Is there a gap in a qubit chain with the move 010 ↔ 100?

Each site of an infinite chain has the states |0⟩, |1⟩, and H = Σhᵢ, where hᵢ acts on 3 consecutive sites as P₁ + 2P₂, with orthogonal projectors on
P₁: 2|010⟩ − |100⟩
P₂: the span of |001⟩, |011⟩, |111⟩
Bound Δ, the infimum of the positive spectrum over all finite defects and domain walls between zero-energy states.

All bounds are rounded outwards (lower ones down, upper ones up). The percentage width comes from the printed bounds, as does the percentage after “at least”, which is rounded down.

The moves conserve the count N(1). Up to period 3, the repeating pattern on which no term acts is 0.

Upper bounds. H maps a finite defect in such patterns only to other shapes and positions of it, and any positive level among these is at least Δ (z is the Bloch phase per step, tried at ±1). A search of hundreds of defects for low levels gave this example:
- …000 1 000… only hops, in steps of 1. On it 5H = 15 − 2z − 2z⁻¹. At z = 1 this is 11/5.

On 4 sites, h₁+h₂ splits the strings on which it acts into connected classes:
0001 (and 3 more with this spectrum): 2
0010 0100 1000: [[14,−2,0], [−2,5,−2], [0,−2,1]]/5, characteristic polynomial 25x³ − 100x² + 81x − 2, eigenvalues 0.0255, 1.09, 2.89
0011 (and 2 more with this spectrum): 4
0101 1001: [[4,−2], [−2,11]]/5, characteristic polynomial 5x² − 15x + 8, eigenvalues (15 − √65)/10, (15 + √65)/10
1010 1100: [[4,−2], [−2,1]]/5, eigenvalues 0, 1

On 5 sites, h₁+h₂+h₃ has these classes:
00001 (and 4 more with this spectrum): 2
00010 00100 01000 10000: [[14,−2,0,0], [−2,15,−2,0], [0,−2,5,−2], [0,0,−2,1]]/5, characteristic polynomial 25x⁴ − 175x³ + 377x² − 241x + 6, eigenvalues 0.0259, 1.09, 2.53, 3.36
00011 (and 4 more with this spectrum): 4
00101 01001 10001: [[14,−2,0], [−2,15,−2], [0,−2,11]]/5, eigenvalues 2, 13/5, 17/5
00111 (and 2 more with this spectrum): 6
01010 01100 10010 10100 11000: [[8,−2,−2,0,0], [−2,11,0,0,0], [−2,0,15,−2,0], [0,0,−2,5,−2], [0,0,0,−2,1]]/5, characteristic polynomial 625x⁵ − 5000x⁴ + 14150x³ − 16800x² + 7249x − 176, eigenvalues 0.0258, 1.08, 1.35, 2.36, …
01011 10011: [[14,−2], [−2,21]]/5, characteristic polynomial 5x² − 35x + 58, eigenvalues (35 − √65)/10, (35 + √65)/10
10101 11001 (and 1 more with this spectrum): [[4,−2], [−2,11]]/5, characteristic polynomial 5x² − 15x + 8, eigenvalues (15 − √65)/10, (15 + √65)/10

A short certificate, checked exactly, is M = 0.05{h₁,h₂} + 0.95{h₃,h₄} + {h₂,h₄} + {h₁,h₄} + ΣᵢΣ_P aᵢ(P) g(P) Pᵢ ≥ 0, where h = Σg(P) P:
projector | g | a₁, a₂, a₃, a₄ | g − Σa
P₁ | 1 | 0.01, 0.4, 0.25, −1.27 | 1.61
P₂ | 2 | 0.1, 0.25, 0.01, 0.03 | 1.61
The anticommutators have total weight 1 at each distance up to 3, as in H², and farther terms commute and have products ≥ 0. So the translates of M add up to at most H² − 1.61H, and Δ ≥ 1.61.

Lower bounds. Let εₘ be the least nonzero level of m consecutive terms with open ends. Terms more than 2 apart commute, so their products are ≥ 0, and ‖h‖ ≤ 2. Squaring the block and adding its translates, as Knabe did, then gives Δ ≥ (mεₘ − 2² × 2)/(m − 2), which no length below makes positive. More flexibly, a semidefinite program makes Σᵢⱼhᵢhⱼ/(m − |i − j|) − γΣhᵢ/m + Y⊗1 − 1⊗Y ≥ 0 on the block, where Y acts on the excited states of m − 1 terms, within each class of strings that they connect. Over all translates Y cancels and only distant products are missing, so H² ≥ γH and Δ ≥ γ.
m | largest matrix | εₘ ≥ | in the class of | unknowns in Y | γ | seconds
3 | 5 | 0.0257 | 01010 | 17 | 0.0118 | 0.07
4 | 9 | 0.0259 | 000010 | 53 | 2.19999 | 0.1
5 | 14 | 0.0259 | 0000010 | – | not run | 0.03
6 | 28 | 0.0259 | 00000010 | – | not run | 0.04
7 | 48 | 0.0259 | 000000010 | – | not run | 0.08
8 | 90 | 0.0259 | 0000000010 | – | not run | 0.1
9 | 165 | 0.0259 | 00000000010 | – | not run | 0.3

What mattered at m = 4. Each version of that inequality is limited by a worst block state (uncertified), whose products at distance 0, 1, … add up to about the best γ, in units of its energy. With Y = 0 it has 1, 33, 65, 1% of its energy on successive terms, whereas Y forces equal shares.
version | % of its energy in the leading parts of h | products by distance | γ
Y = 0 | P₁: 76, P₂: 24 | 1.241, −1.590, −0.031, 0.005 | none
no products beyond distance 2 | P₁: 66, P₂: 34 | 1.343, −0.147, 0.620 | 1.81
full | P₂: 91, P₁: 9 | 1.909, 0.655, −0.364, ≈0 | 2.19999

So 2.19999 ≤ Δ ≤ 11/5, a width of under 0.001% of the upper bound. The level ε₉ ≤ 0.0260, with 34, 65, 1, ≈0, ≈0, ≈0, ≈0, ≈0, ≈0% of its energy on successive terms, lies at least 98% below Δ: the ends put it inside the bulk gap.